Binary alloy on the three-layer bcc(100) film, with V₁, V₂, V₂′, V₂″, ε_A and ε_B

The infinite three-layer bcc(100) film consists of the integer points (x, y, z) with x ≡ y ≡ z mod 2 and z = 0, 2 (type A) or 1 (type B), with metric R² = x² + y² + z². Each site has an occupation n = 0 or 1, and H = Σ V nᵢnⱼ, counting each pair once, with couplings labelled by symmetry class. A solute atom also costs ε_A on type A and ε_B on type B. A solute atom has n = 1, and a host atom n = 0.

class | R² | example | pairs per site
1 | 3 | (0,0,0) to (1,1,1), A–B | 8/3
2 | 4 | (0,0,0) to (2,0,0), A–A, Δz = 0 | 4/3
2′ | 4 | (−1,1,1) to (1,1,1), B–B | 2/3
2″ | 4 | (0,0,0) to (0,0,2), A–A, Δz = ±2 | 1/3

Bound the least energy per site E₀ at each concentration θ from 0 to 1, for (V₁, V₂, V₂′, V₂″, ε_A, ε_B) = (3, 1, 2, −2, 0, 3), (12, 9, 12, 9, 0, 11), (5, 1, 1, −3, 4, 0), (3, 1, 1, −1, 1, 0) and (6, 2, 5, 3, 5, 0).

With spatial averages θ = ⟨n⟩ and P = ⟨nᵢnⱼ⟩, the energy per site is E = (8/3)V₁P₁ + (4/3)V₂P₂ + (2/3)V₂′P₂′ + (1/3)V₂″P₂″ + (2/3)ε_A θ_A + (1/3)ε_B θ_B. An inequality that holds in every state of a small cluster can be averaged over all the cluster's symmetry images. That makes it a linear constraint on these moments in any configuration, periodic or not. Below, a, b, c, … are the values on a cluster's sites, in order, and brackets give the classes of their pairs. Coexisting domains of two structures attain the chord between their points (θ, E). Kanamori's method proves a chord to be E₀ by writing E minus the chord as a sum of nonnegative terms. Overall θ = (2θ_A + θ_B)/3.

For (3, 1, 2, −2, 0, 3), E = θ_B + 8P₁ + (4/3)P₂ + (4/3)P₂′ − (2/3)P₂″. A search of periodic cells suggests these structures, with moments (θ_A, θ_B, P₁, P₂, P₂′, P₂″):
I: the pure host; (0, 0, 0, 0, 0, 0); θ = 0, E = 0
II: solute atoms only where 2x + 2y + z ≡ 0, 2 mod 8 (6-site cell); (1/2, 0, 0, 0, 0, 1/2); θ = 1/3, E = −1/3
III: solute atoms on type A and host atoms on type B; (1, 0, 0, 1, 0, 1); θ = 2/3, E = 2/3
IV: host atoms only where x + y + z ≡ 1 mod 4 (6-site cell); (1, 1/2, 1/2, 1, 0, 1); θ = 5/6, E = 31/6
V: the pure solute; (1, 1, 1, 1, 1, 1); θ = 1, E = 11

On the pair a (0,0,0), b (0,0,2) [types AA; in class 2″], L₁ = ⟨b(1−a)⟩ = θ_A − P₂″ ≥ 0.
Chord I–II is exact, as E + θ = (2/3)L₁ + (4/3)θ_B + 8P₁ + (4/3)P₂ + (4/3)P₂′ ≥ 0.
On (0,0,0), (2,0,0) [types AA; in class 2], L₂ = ⟨(1−a)(1−b)⟩ = 1 − 2θ_A + P₂ ≥ 0.
Chord II–III is exact, as E − (3θ − 4/3) = (2/3)L₁ + (4/3)L₂ + 8P₁ + (4/3)P₂′ ≥ 0.
On (0,0,0), (1,1,1) [types AB; in class 1], L₃ = ⟨(1−a)(1−b)⟩ = 1 − θ_A − θ_B + P₁ ≥ 0.
Chord III–IV is exact, as E − (27θ − 52/3) = (4/3)L₂ + 8L₃ + (22/3)(1 − θ_A) + (4/3)P₂′ + (2/3)(1 − P₂″) ≥ 0.
On (−1,1,1), (1,1,1) [types BB; in class 2′], L₄ = ⟨(1−a)(1−b)⟩ = 1 − 2θ_B + P₂′ ≥ 0.
Chord IV–V is exact, as E − (35θ − 24) = (4/3)L₂ + 8L₃ + (4/3)L₄ + (38/3)(1 − θ_A) + (2/3)(1 − P₂″) ≥ 0.

The formation energies E − 11θ are −4 (II), −20/3 (III) and −4 (IV). A linear program at fixed θ also bounds E₀, starting from the range that the one-site moments leave each term alone (Fréchet's inequalities). At the θ of II, III and IV these already give E₀ ≥ −1/3, 2/3 and 31/6, which they attain. The L add nothing there.

For (12, 9, 12, 9, 0, 11), E = (11/3)θ_B + 32P₁ + 12P₂ + 8P₂′ + 3P₂″. The candidates are:
I: θ = 0, E = 0
VI: solute atoms only where x + y + z ≡ 0 mod 4 (6-site cell); (1/2, 0, 0, 0, 0, 0); θ = 1/3, E = 0
III: θ = 2/3, E = 15
IV: θ = 5/6, E = 197/6
V: θ = 1, E = 176/3

Chord I–VI is exact, as E = (11/3)θ_B + 32P₁ + 12P₂ + 8P₂′ + 3P₂″ ≥ 0.
On the sites of L₁, L₅ = ⟨(1−a)(1−b)⟩ = 1 − 2θ_A + P₂″ ≥ 0.
On the triangle a (0,0,0), b (2,0,0), c (1,1,1) [types AAB; ac, bc in class 1; ab in 2], the integer N = a+b+c has ⟨N⟩ = 2θ_A + θ_B and ⟨N²⟩ = 2θ_A + θ_B + 4P₁ + 2P₂, so (N−1)(N−2) ≥ 0 gives L₆ = 1 − 2θ_A − θ_B + 2P₁ + P₂ ≥ 0.
Chord VI–III is exact, as E − (45θ − 15) = (2/3)L₂ + 3L₅ + (34/3)L₆ + (28/3)P₁ + 8P₂′ ≥ 0.
Chord III–IV is exact, as E − (107θ − 169/3) = 12L₂ + 32L₃ + 3L₅ + (28/3)(1 − θ_A) + 8P₂′ ≥ 0.
Chord IV–V is exact, as E − (155θ − 289/3) = 12L₂ + 32L₃ + 8L₄ + 3L₅ + (124/3)(1 − θ_A) ≥ 0.
The formation energies E − (176/3)θ are −176/9 (VI), −217/9 (III) and −289/18 (IV).

For (5, 1, 1, −3, 4, 0), E = (8/3)θ_A + (40/3)P₁ + (4/3)P₂ + (2/3)P₂′ − P₂″. The candidates are:
I: θ = 0, E = 0
VII: solute atoms only where x + y + z ≡ 1 mod 4 (6-site cell); (0, 1/2, 0, 0, 0, 0); θ = 1/6, E = 0
VIII: host atoms on type A and solute atoms on type B; (0, 1, 0, 0, 1, 0); θ = 1/3, E = 2/3
III: θ = 2/3, E = 3
IV: θ = 5/6, E = 29/3
V: θ = 1, E = 17

Chord I–VII is exact, as E = L₁ + (5/3)θ_A + (40/3)P₁ + (4/3)P₂ + (2/3)P₂′ ≥ 0.
On the tetrahedron a (0,0,0), b (2,0,0), c (1,−1,1), d (1,1,1) [types AABB; ac, ad, bc, bd in 1; ab in 2; cd in 2′], N = a+b+c+d has ⟨N⟩ = 2θ_A + 2θ_B and ⟨N²⟩ = 2θ_A + 2θ_B + 8P₁ + 2P₂ + 2P₂′, so (N−1)(N−2) ≥ 0 gives L₇ = 1 − 2θ_A − 2θ_B + 4P₁ + P₂ + P₂′ ≥ 0.
Chord VII–VIII is exact, as E − (4θ − 2/3) = L₁ + (1/6)L₄ + (1/2)L₇ + (34/3)P₁ + (5/6)P₂ ≥ 0.
Chord VIII–III is exact, as E − (7θ − 5/3) = L₁ + (1/3)L₃ + (2/3)L₆ + (2/3)L₇ + 9P₁ ≥ 0.
Chord III–IV is exact, as E − (40θ − 71/3) = (4/3)L₂ + (40/3)L₃ + 8(1 − θ_A) + (2/3)P₂′ + (1 − P₂″) ≥ 0.
Chord IV–V is exact, as E − (44θ − 27) = (4/3)L₂ + (40/3)L₃ + (2/3)L₄ + (32/3)(1 − θ_A) + (1 − P₂″) ≥ 0.
The formation energies E − 17θ are −17/6 (VII), −5 (VIII), −25/3 (III) and −9/2 (IV).

For (3, 1, 1, −1, 1, 0), E = (2/3)θ_A + 8P₁ + (4/3)P₂ + (2/3)P₂′ − (1/3)P₂″. The candidates are:
I: θ = 0, E = 0
VII: θ = 1/6, E = 0
II: θ = 1/3, E = 1/6
III: θ = 2/3, E = 5/3
IV: θ = 5/6, E = 17/3
V: θ = 1, E = 31/3

Chord I–VII is exact, as E = (1/3)L₁ + (1/3)θ_A + 8P₁ + (4/3)P₂ + (2/3)P₂′ ≥ 0.
Chord VII–II is exact, as E − (θ − 1/6) = (1/3)L₁ + (1/6)L₇ + (22/3)P₁ + (7/6)P₂ + (1/2)P₂′ ≥ 0.
Chord II–III is exact, as E − ((9/2)θ − 4/3) = (1/3)L₁ + (1/2)L₂ + (1/6)L₆ + (2/3)L₇ + 5P₁ ≥ 0.
Chord III–IV is exact, as E − (24θ − 43/3) = (4/3)L₂ + 8L₃ + (14/3)(1 − θ_A) + (2/3)P₂′ + (1/3)(1 − P₂″) ≥ 0.
Chord IV–V is exact, as E − (28θ − 53/3) = (4/3)L₂ + 8L₃ + (2/3)L₄ + (22/3)(1 − θ_A) + (1/3)(1 − P₂″) ≥ 0.
The formation energies E − (31/3)θ are −31/18 (VII), −59/18 (II), −47/9 (III) and −53/18 (IV).

For (6, 2, 5, 3, 5, 0), E = (10/3)θ_A + 16P₁ + (8/3)P₂ + (10/3)P₂′ + P₂″. The candidates are:
I: θ = 0, E = 0
VII: θ = 1/6, E = 0
VI: θ = 1/3, E = 5/3
III: θ = 2/3, E = 7
IV: θ = 5/6, E = 15
V: θ = 1, E = 79/3

Chord I–VII is exact, as E = (10/3)θ_A + 16P₁ + (8/3)P₂ + (10/3)P₂′ + P₂″ ≥ 0.
Chord VII–VI is exact, as E − (10θ − 5/3) = (5/3)L₇ + (28/3)P₁ + P₂ + (5/3)P₂′ + P₂″ ≥ 0.
Chord VI–III is exact, as E − (16θ − 11/3) = L₅ + (8/3)L₇ + (16/3)P₁ + (2/3)P₂′ ≥ 0.
Chord III–IV is exact, as E − (48θ − 25) = (8/3)L₂ + 16L₃ + L₅ + (16/3)(1 − θ_A) + (10/3)P₂′ ≥ 0.
Chord IV–V is exact, as E − (68θ − 125/3) = (8/3)L₂ + 16L₃ + (10/3)L₄ + L₅ + (56/3)(1 − θ_A) ≥ 0.
The formation energies E − (79/3)θ are −79/18 (VII), −64/9 (VI), −95/9 (III) and −125/18 (IV).

The searches whose results were kept took 0.4 s.